Beyond T2 with three-electron density matrices: H₂PPH⁺, (8e, 7o)

The model geometry is planar Cs, with these bond lengths in Å: P1–P2 2.00; P1–H1 1.43; P2–H2 1.41; P2–H3 1.40. Angles: H2–P2–P1 127°, H3–P2–P1 120°, H1–P1–P2 90°. Dihedral: H2–P2–P1–H1 0°. H is the Coulomb Hamiltonian of 8 electrons in the 7 natural orbitals of a ¹A′ CASSCF/def2-SVP solution, with 12 inner orbitals (10 a′, 2 a″) kept full. This finite model is defined by its integrals in double precision, and its lower bounds say nothing about the continuum.

Orbitals (Cs labels; main atomic weights):
1 (a′): σ(P1–P2); P1 3s 59%, P1 3p 15%
2 (a′): σ(P2–H2); P2 3s 29%, H2 1s 28%, P2 3p 24%
3 (a′): σ(P1–P2, P2–H2); P1 3p 40%, P2 3p 35%
4 (a″): π(P1–P2); P2 3p 58%, P1 3p 41%
5 (a″): π*(P1–P2); P1 3p 58%, P2 3p 41%
6 (a′): σ*(P1–P2, P2–H2); P1 3p 35%, P2 3s 26%, H2 1s 22%
7 (a′): σ*(P1–P2, P2–H2); P2 3p 41%, H2 1s 30%

The determinant Φ with occupations |2222000⟩ lies at −682.6898 hartree. E is H's lowest singlet eigenvalue, in millihartree (mEh) from there, and −E will be called the correlation energy. How much of the gap that the two-electron conditions leave do the four three-electron conditions close, and which of them matter?

Energy bounds are rounded outwards (lower ones down, upper ones up). The gaps and percentages that follow come from the printed numbers, except the last sentence's shares, which are rounded to add up to 100%.

⟨H⟩ is linear in the one- and two-electron density matrices (the moments), so its minimum under conditions that every state obeys is a lower bound, here certified in interval arithmetic. The minimizing moments are called the optimum. With annihilators a, occupations n = a†a and their total N, ⟨B†B⟩ ≥ 0 for any linear combination B of monomials aa (D), a†a† (Q) or a†a (G). For aaa (T1) or a†aa (T2), the three-electron terms cancel in ⟨B†B + BB†⟩ ≥ 0. The moments are spin-invariant, and obey the sum rules ⟨X(N − 8)⟩ = ⟨XS_z⟩ = 0 for X = 1 or a†a.

Full CI (260 ¹A′ functions) gives a state Ψ with the leading weights |2222000⟩ 0.921, |2220200⟩ 0.041, |2211110⟩ 0.0087, |2112011⟩ 0.0042, |2202020⟩ 0.0037, |2121110⟩ 0.0033. Ψ proves E ≤ −68.6896 and is numerically exact, so a lower bound's gap to that is its own slack. With two-electron moments alone:
conditions | E ≥ | gap | gap over −E | seconds
DQG | −77.52 | 8.8304 | 13% | 0.1
DQG+T1 | −71.73 | 3.0404 | 4.4% | 0.3
DQG+T1+T2 | −68.934 | 0.2444 | 0.36% | 1.9

T1 and T2 each ask only that a sum of two squares be positive. With three-electron moments as further unknowns, each square can be held positive alone: ⟨B†B⟩ ≥ 0 for B of type aaa (D3) and a†a†a† (Q3), which add up to T1, and a†aa (E3) and a†a†a (F3), which add up to T2. The sum rules, now also with X = a†a†aa, tie the 56 electron triples to the 28 pairs. The unknowns grow from 365 to 3,903, and the new conditions are matrices of these sizes, by spatial symmetry.
operators | a′ | a″
D3, Q3, spin 1/2 | 60 | 52
D3, Q3, spin 3/2 | 15 | 20
E3, F3, spin 1/2 | 185 | 158
E3, F3, spin 3/2 | 75 | 72

Each line below adds some of them to DQG+T1+T2. An eigenvalue is the least value of a condition's mean square over B with coefficients of norm 1, and the last column has those below −10⁻⁵ of the conditions left out, at the optimum found. That optimum is uncertified. Its three-electron moments do not enter ⟨H⟩ and need not be unique, so one violated inequality can sometimes be mended at no cost, even where the whole condition cannot.
added | E ≥ | gap over −E | share of the DQG+T1+T2 gap closed | seconds | eigenvalues
D3 and Q3 | −68.933 | 0.35% | 0.4% | 42 | E3 −0.0024, F3 −0.0026
E3 | −68.8160 | 0.18% | 48% | 45 | Q3 −0.00069, F3 −0.00094
F3 | −68.7274 | 0.055% | 85% | 46 | D3 −0.00013, E3 −0.00032
E3 and F3 | −68.7026 | 0.019% | 95% | 54 | –
all four | −68.7015 | 0.017% | 95% | 61 | –

With D3 and Q3, the optimum violates F3, for example on orbitals 2 [σ(P2–H2)], 3 [σ(P1–P2, P2–H2)] and 4 [π(P1–P2)]. Take B₁ = a†₃↑a†₄↑a₄↓ and B₂ = a†₂↑a†₄↑a₄↓.
rounded mean of | Ψ | optimum
B₁†B₁ = (1−n₃↑)(1−n₄↑)n₄↓ = n₄↓ − n₃↑n₄↓ − n₄↑n₄↓ + n₃↑n₄↑n₄↓ | 0.00193 | 0.00210
B₂†B₂ = (1−n₂↑)(1−n₄↑)n₄↓ | 0.00010 | −0.00002
B₁†B₂ = −(1−n₄↑)n₄↓a†₂↑a₃↑ | 0.00022 | 0.00038
The last column's −0.00002 for B₂ is already impossible, and the cross term makes it worse. For B = B₁ − 4B₂, ⟨B†B⟩ = 0.00210 − 16×0.00002 − 8×0.00038 = −0.00126, against 0.00177 in Ψ. T2 lets this pass, because the optimum's ⟨BB†⟩ is about 0.13, which makes up for it. Imposing this 2×2 block alone gains next to nothing.

With E3, the optimum violates F3, for example on orbitals 1 [σ(P1–P2)], 2 [σ(P2–H2)] and 4 [π(P1–P2)]. Take B₁ = a†₁↑a†₄↑a₂↓ and B₂ = a†₁↑a†₂↑a₄↓.
rounded mean of | Ψ | optimum
B₁†B₁ = (1−n₁↑)n₂↓(1−n₄↑) = n₂↓ − n₁↑n₂↓ − n₂↓n₄↑ + n₁↑n₂↓n₄↑ | 0.00013 | 0.00020
B₂†B₂ = (1−n₁↑)(1−n₂↑)n₄↓ | 0.00005 | 0.00009
B₁†B₂ = −(1−n₁↑)a†₂↑a†₂↓a₄↓a₄↑ | −0.00002 | −0.00029
In the last column the cross term's size exceeds the Cauchy–Schwarz limit √(0.00020×0.00009) = 0.00013. For B = B₁ + B₂, ⟨B†B⟩ = 0.00020 + 0.00009 − 2×0.00029 = −0.00029, against 0.00014 in Ψ. T2 lets this pass, because the optimum's ⟨BB†⟩ is about 0.045, which makes up for it. Imposing this 2×2 block alone gains next to nothing.

The optima can be compared with Ψ. In this selection, n with no arrow counts both spins, and S is an orbital's spin.
rounded mean of | Ψ | all four | DQG+T1+T2 | DQG
n₁ | 1.991 | 1.991 | 1.991 | 1.986
n₂ | 1.979 | 1.979 | 1.979 | 1.974
n₃ | 1.970 | 1.970 | 1.969 | 1.966
n₄ | 1.897 | 1.897 | 1.897 | 1.886
n₅ | 0.108 | 0.108 | 0.109 | 0.125
n₆ | 0.037 | 0.037 | 0.037 | 0.042
n₇ | 0.017 | 0.017 | 0.017 | 0.022
a†₅↑a†₅↓a₄↓a₄↑ | −0.198 | −0.198 | −0.198 | −0.207
a†₆↑a†₆↓a₃↓a₃↑ | −0.063 | −0.063 | −0.064 | −0.069
a†₆↑a†₆↓a₂↓a₂↑ | −0.050 | −0.050 | −0.050 | −0.050
S₄·S₅ | −0.008 | −0.008 | −0.008 | −0.005
S₃·S₆ | −0.006 | −0.006 | −0.005 | −0.006

So −68.7015 ≤ E ≤ −68.6896. The three-electron conditions divide the gap by about 0.2444/0.0119 = 21, for 32 times the run time. What is left is the sum of the certificate's squares in Ψ. In the one found, before rounding, F3 holds 58%, E3 holds 37% and Q3 holds 5%.